A donor with 7 nuclei, in a field

An electron spin 1/2 has H = 200 Sᶻ + Σ A S·I (model values, MHz) with 1 × ³¹P (I = 1/2, A = 20) and 6 × ²⁹Si (I = 1/2, A = 15). Bound the lowest energy E at M = Sᶻ + Σ Iᶻ = 0 and 1.

Bounds are rounded outwards (lower ones down, upper ones up), and the pieces' minima and the coefficients in Hψ/ψ are rounded down. Gains and percentages come from the printed bounds.

A star of bonds has no sign problem, so by Perron–Frobenius each group's total spin K is maximal in the lowest state, K = (1/2, 3). Give each a piece A S·K + βSᶻ − μm, with m = Sᶻ + Kᶻ. These sum to H − μM if Σβ = 200 + μ, and then E ≥ μM + the sum of their minima. Their lower Breit–Rabi levels are −A/4 − μm − ½√(A²(K+½)² + 2Aβm + β²), or AK/2 ± β/2 − μm in the stretched states m = ±(K+½). With μ = 0, β = (84, 116) gives E ≥ −48.175 − 82.669 = −130.844 at every M.

Barta's bound is E ≥ min Hψ/ψ for any ψ > 0, with the off-diagonal elements made negative. View a group as 2K qubits with n up, and take ψ = Π zⁿ. To the diagonal energy, flip-flops add −Σ|A|z(2K − n)/2 with the electron up, and −Σ|A|n/(2z) with it down.

M = 0. The basis state Sᶻ = −1/2, Kᶻ = (1/2, 0) gives E ≤ −(200 + 20×1/2)/2 = −105. With μ = −7 the minima are:
  A = 20, β = 56, at m = 0: −5 − ½√(20² + 56²) ≥ −34.733
  A = 15, β = 137, at m = 1/2: −3.75 + 3.5 − ½√(52.5² + 2055 + 137²) ≥ −77.030
So E ≥ −34.733 − 77.030 = −111.763. With z = (6.3, 6.3), Hψ/ψ is at least:
  electron up, Σn = 3: −274 + 73n₁ + 54.75n₂, least at (0, 3): −109.75
  electron down, Σn = 4: −72.5 − 11.588n₁ − 8.691n₂, least at (1, 3): −110.161
So E ≥ −110.161 by Barta. Diagonalizing 4 states certifies [−109.2277, −109.2276], with ⟨Kᶻ⟩ ≈ (0.37, 0.11).

M = 1. The basis state Sᶻ = −1/2, Kᶻ = (1/2, 1) gives E ≤ −(200 + 20×1/2 + 15×1)/2 = −112.5. With μ = −6.4 the minima are:
  A = 20, β = 59, at m = 0: −5 − ½√(20² + 59²) ≥ −36.149
  A = 15, β = 134.6, at m = 3/2: −3.75 + 9.6 − ½√(52.5² + 6057 + 134.6²) ≥ −76.203
So E ≥ −36.149 − 76.203 − 6.4 = −118.752. With z = (7.15, 9.86), Hψ/ψ is at least:
  electron up, Σn = 4: −442.7 + 81.5n₁ + 81.45n₂, least at (0, 4): −116.9
  electron down, Σn = 5: −72.5 − 11.399n₁ − 8.261n₂, least at (1, 4): −116.943
So E ≥ −116.943 by Barta. Diagonalizing 4 states certifies [−116.3202, −116.3201], with ⟨Kᶻ⟩ ≈ (0.42, 1.06).

Each bound's distance from the upper end of E's enclosure, relative to that end's gain below the basis state. The last two bounds optimize a log ψ that is quadratic in the n's:
M | gain | pieces | Barta | quadratic, lower | quadratic, upper
0 | 4.2276 | 60% | 22% | −109.2277 (<0.01%) | −109.2276 (<0.01%)
1 | 3.8201 | 64% | 16% | −116.3202 (<0.01%) | −116.3201 (<0.01%)